The C6–C11 π bond order in chromone from density matrices under an energy cap

Chromone, C₉H₆O₂, has the SMILES O=c1ccoc2ccccc12, whose order numbers its heavy atoms. It is held planar, with these (y, z) in Å: O1 (−2.20, 1.93), C2 (−1.02, 1.61), C3 (0.09, 2.57), C4 (1.37, 2.16), O5 (1.76, 0.87), C6 (0.80, −0.11), C7 (1.25, −1.44), C8 (0.32, −2.46), C9 (−1.06, −2.18), C10 (−1.49, −0.86), C11 (−0.57, 0.19). Hydrogens lie on the outer bisectors, with C–H = 1.09 Å. Ĥ is the Coulomb Hamiltonian of 8 of its 12 valence π electrons (68 electrons in all are frozen) in 8 orbitals: π₃² π₄² π₅² π₆² of Hartree–Fock (RHF) in 6-31G, and the lowest 4 of the 5 virtual π combinations closest to the STO-3G space. Its rounded integrals define a finite-basis problem, not the continuum one. Energies are in mEh, with totals counted from E(RHF) = −493.823 Eh. The Fock levels are π₃ −509, π₄ −388 (32% on C3), π₅ −361 (29% on C11), π₆ −336 (24% on C9), π₇ 140 (24% on C2), π₈ 194 (26% on C6), π₉ 227 and π₁₀ 346 (24% on C2). Percentages are uncertified weights of orbitals on atoms and, below, of vectors in excitations i → a of the RHF determinant (only the largest are listed).

ψ is the lowest of 1764 ¹A′ states (in Cs), and A is the C6–C11 π bond order, ½(u†v + v†u) summed over spin, for their atomic p_x orbitals u and v. Operators are projected on these states. Atomic orbitals are the valence STO-3G functions, projected on all valence π orbitals, inactive ones included, and Löwdin-orthogonalized. Enclose ⟨A⟩ in ψ by semidefinite programs over the 1108 elements of the one- and two-electron density matrices, given the electron number N, the spin S and an upper bound U on the energy. Bounds are rounded outwards. Widths are taken from the printed bounds; other table entries, intermediate steps and diagnostics use unrounded values.

The one-electron matrix of A has the rounded eigenvalues −0.304, 0 (×6), 0.379, and the frozen electrons add 0.181. Filling the unrounded ones from either end with 4 pairs gives A₋ = −0.43 ≤ A ≤ A₊ = 0.94. Shell by shell, RHF gives 0.18060 (frozen electrons) + 2×0.07860 (π₃) + 2×0.01284 (π₄) + 2×0.05412 (π₅) + 2×0.08026 (π₆) ≈ 0.6322. Every state has ⟨O†O⟩ ≥ 0 for O ~ aa (D), a†a† (Q) and a†a (G), and ⟨O†O + OO†⟩ ≥ 0 for aaa (T1). For O ~ a†a that keep its spin and spatial symmetry, the eigenstate ψ also obeys 28 Brillouin equations ⟨[Ĥ, O]⟩ = 0 (B) and, being the lowest, stability, ⟨[O†, [Ĥ, O]]⟩ ≥ 0 (St). So ⟨A⟩ lies between the extremes of A over all density matrices that pass these tests and have ⟨Ĥ⟩ ≤ U; no gap is needed. With U = −67.41, from full CI, verified dual solutions give these intervals, whose widths are in units of 0.0147, the distance from RHF's 0.6322 to the uncertified true 0.6175:
conditions | largest block | seconds | energy ≥ | ⟨A⟩ | width
D and occupations ≤ 2 | 36 | 1.2 | −1666 | [−0.43, 0.94] | 93
DQ | 36 | 1.7 | −486 | [−0.23, 0.90] | 77
DQG | 64 | 3.1 | −82 | [0.47, 0.73] | 18
DQG + B | 64 | 3.2 | −82 | [0.53, 0.67] | 9.5
DQG + T1 | 168 | 9.8 | −71.5 | [0.54, 0.68] | 9.5
DQG + T1 + B | 168 | 9.6 | −71.5 | [0.580, 0.644] | 4.4

B removes 46% of the DQG width. It cannot raise the energy bound, since the relaxed set is closed under orbital rotations. T1 takes the distance from that bound to U from 14.59 to 4.09, for which a square-root law predicts a width of 0.26×√(4.09/14.59) ≈ 0.14; it is 0.14. Keeping occupations between 0 and 2, DQG + B gives [0.51, 0.68] without D, [0.51, 0.68] without Q and [−0.21, 0.87] without G.

On states of this N and S, with the squares O†O sorted by O's spin, the DQG certificates read, with rounded multipliers, A − 0.47 ⪰ 0.00515(U − Ĥ) + squares, whose mean in ψ includes 35% from singlet G, 19% from triplet G and 16% from singlet Q; and 0.73 − A ⪰ 0.00385(U − Ĥ) + squares, whose mean in ψ includes 35% from singlet G, 21% from triplet G and 13% from triplet D. DQG's extreme one-electron density matrices (uncertified) differ most in:
element | of A | at the minimum | in ψ | at the maximum
π₅–π₈ | 0.118 | −0.170 | 0.006 | 0.176
π₆–π₉ | 0.081 | −0.120 | 0.014 | 0.132
π₅–π₉ | 0.081 | −0.116 | −0.006 | 0.111
π₆–π₇ | 0.017 | −0.066 | −0.007 | 0.083
The minimum has |⟨[Ĥ, O]⟩| = 93 for the rotation of π₅ into π₈, and a violated doublet T1 condition, led by a(π₃) a(π₃) a(π₉). The maximum has |⟨[Ĥ, O]⟩| = 93 for the rotation of π₅ into π₈, and a violated doublet T1 condition, led by a(π₅) a(π₅) a(π₁₀).

Looser caps give these intervals, beside the extremes over genuine states under the same cap:
cap U | all ¹A′ states (uncertified) | DQG | DQG + B | DQG + B + St
none | – | [−0.43, 0.94] | [−0.43, 0.94] | [−0.16, 0.90]
0 (RHF) | [0.31, 0.84] | [0.26, 0.86] | [0.39, 0.74] | [0.39, 0.74]
−63.0 (CISD) | [0.54, 0.69] | [0.45, 0.75] | [0.52, 0.68] | [0.52, 0.68]
−67.41 (full CI) | [0.6148, 0.6201] | [0.47, 0.73] | [0.53, 0.67] | [0.53, 0.67]

Under the RHF cap, DQG + B gives a narrower interval than perfect knowledge of which density matrices belong to states would. With no cap, B and St leave 77% of DQG's interval, and B alone 100%. Every interval contains the RHF value, 0.6322, so the direction of the correlation shift is not decided.